Quantum bond vibrations in a C₁₈H₁₄ skeleton with one six-membered ring and two eight-membered rings

In a Su–Schrieffer–Heeger model without Coulomb terms, 18 π electrons in all, each of spin ½, move on 18 carbon atoms, bonded along 1–2–3–4–5–6–1, 3–12–11–10–9–8–7–4, 7–18–17–16–15–14–13–8. The one-electron matrix h has −t on each of the 20 bonds, and each t is the coordinate of its own untruncated oscillator, with the potential (t − 1)²/κ and the quantum ω. In units of an unstrained bond's hopping, κ = 0.4 and ω = 0.2. Enclose the ground energy E, counted from the free oscillators' zero-point energy.

Bounds are rounded outwards (lower ones down, upper ones up), and both terms of a bond's energy are rounded so as to lower it. The tables' gaps come from the printed numbers.

At t = 1, det(x + h) = x¹⁸ − 20x¹⁶ + 164x¹⁴ − 717x¹² + 1814x¹⁰ − 2684x⁸ + 2216x⁶ − 892x⁴ + 120x² − 1. The occupied Hückel levels are −2.394, −2.013, −1.740, −1.569, −1.459, −1.193, −0.968, −0.478, −0.094, which before rounding give −23.817. A Lewis structure that doubles 1–6, 2–3, 4–5, 7–18, 8–13, 9–10, 11–12, 14–15, 16–17, at t = 1.4, gives E ≤ −9·2.4 = −21.6.

At any geometry the electrons' energy is at least −tr|X|, with X = h − μ, and tr|X| ≤ tr(A + XA⁻¹X)/2 for every matrix A > 0. That is quadratic in the t's, so H lies above a set of softened harmonic oscillators. For μ = 0 and a diagonal A, each atom adds −A/2. A bond gains −ct², with c the mean of 1/A on its two atoms, and its ground energy is −c/(1 − κc) + (ω/2)(√(1 − κc) − 1).
A = 1.9, as in McClelland's bound, gives E ≥ −18·0.95 − 20(0.6667 + 0.0112) = −30.658. Better, take A = 1.8 on the 14 atoms with two bonds and 2.2 on the four atoms with three bonds:
eleven bonds of type 2–2: c = 5/9, 1 − κc = 7/9, energy −0.7143 − 0.0119
six bonds of type 2–3: c = 50/99, 1 − κc = 79/99, energy −0.633 − 0.0107
three bonds of type 3–3: c = 5/11, 1 − κc = 9/11, energy −0.5556 − 0.0096
So E ≥ −(14·1.8 + 4·2.2)/2 − 11·0.7262 − 6·0.6437 − 3·0.5652 = −30.546.

From above, relaxing the bonds to t = 1 + κp, with p the bond order, moves the levels to −2.92, −2.50, −2.19, −1.93, −1.83, −1.48, −1.22, −0.60, −0.21, at an elastic cost of 2.976. From the unrounded levels, that determinant gives E ≤ −26.765, and mixing in states with one phonon and one electron–hole pair gives E ≤ −26.854 (50 ms). The unrounded levels' HOMO–LUMO gap goes from 0.189 to 0.414. The tables give upper minus lower bound relative to the upper bound's gain over Hückel, here 3.037. The choice A = |X|, with μ at the Fermi level, makes the inequality exact at one geometry. At the relaxed one its diagonal is 1.66, 1.62, 1.93, 1.90, 1.63, 1.66, 1.81, 1.86, 1.57, 1.58, 1.62, 1.53, 1.52, 1.59, 1.56, 1.58, 1.57, 1.55. The first two rows are worked above, and each later bound is a separate certificate with a full matrix A.
A | E ≥ | gap
a number | −30.658 | 125%
by number of bonds | −30.546 | 122%
|X| with every t ≈ 1.24 | no bound: the oscillators are unstable | undefined
|X| at the relaxed geometry | −27.324 | 15%
optimized (10 ms) | −27.258 | 13%

At the relaxed geometry the comparison potential touches the true one and is convex, so for classical nuclei that geometry is the global minimum (to 10⁻⁶ in energy). The optimized A leaves frequencies of 0.57 to 0.90 times ω. Against the determinant it loses 0.493, 10% of that in the potential's minimum and 90% in zero-point energy, while the phonon admixture gains 0.089. Uncertified:
bonds | Hückel p | relaxed t | mean t in the lower bound
1–2 | 0.71 | 1.29 | 1.27
1–6 | 0.60 | 1.24 | 1.25
2–3 | 0.56 | 1.23 | 1.23
3–4 | 0.48 | 1.20 | 1.20
3–12 | 0.55 | 1.20 | 1.19
4–5 | 0.57 | 1.23 | 1.24
4–7 | 0.52 | 1.19 | 1.18
5–6 | 0.71 | 1.28 | 1.27
7–8 | 0.26 | 1.09 | 1.14
7–18 | 0.71 | 1.30 | 1.26
8–9 | 0.61 | 1.23 | 1.22
8–13 | 0.67 | 1.29 | 1.24
9–10 | 0.63 | 1.28 | 1.27
10–11 | 0.62 | 1.23 | 1.22
11–12 | 0.66 | 1.29 | 1.29
13–14 | 0.55 | 1.20 | 1.24
14–15 | 0.71 | 1.31 | 1.26
15–16 | 0.53 | 1.19 | 1.23
16–17 | 0.72 | 1.31 | 1.26
17–18 | 0.52 | 1.19 | 1.23

one change | range of relaxed t | E ≥, relaxed A | E ≥, optimized A | E ≤ | gap
ω = 0.03 | as above | −26.850 | −26.848 | −26.780 | 2.3%
ω = 0.3 | as above | −27.603 | −27.471 | −26.891 | 19%
ω = 0.5 | as above | −28.161 | −27.861 | −26.956 | 29%
ω = 1 | as above | −29.557 | −28.725 | −27.080 | 50%
κ = 0.1 | 1.03 to 1.07 | −24.725 | −24.710 | −24.577 | 18%
κ = 0.2 | 1.05 to 1.15 | −25.608 | −25.572 | −25.336 | 16%
κ = 0.3 | 1.07 to 1.23 | −26.472 | −26.419 | −26.095 | 14%
κ = 1.2 | 1.26 to 2.08 | unstable | −33.871 | −33.069 | 8.7%
κ = 1.5 | 1.31 to 2.38 | unstable | −36.360 | −35.475 | 7.6%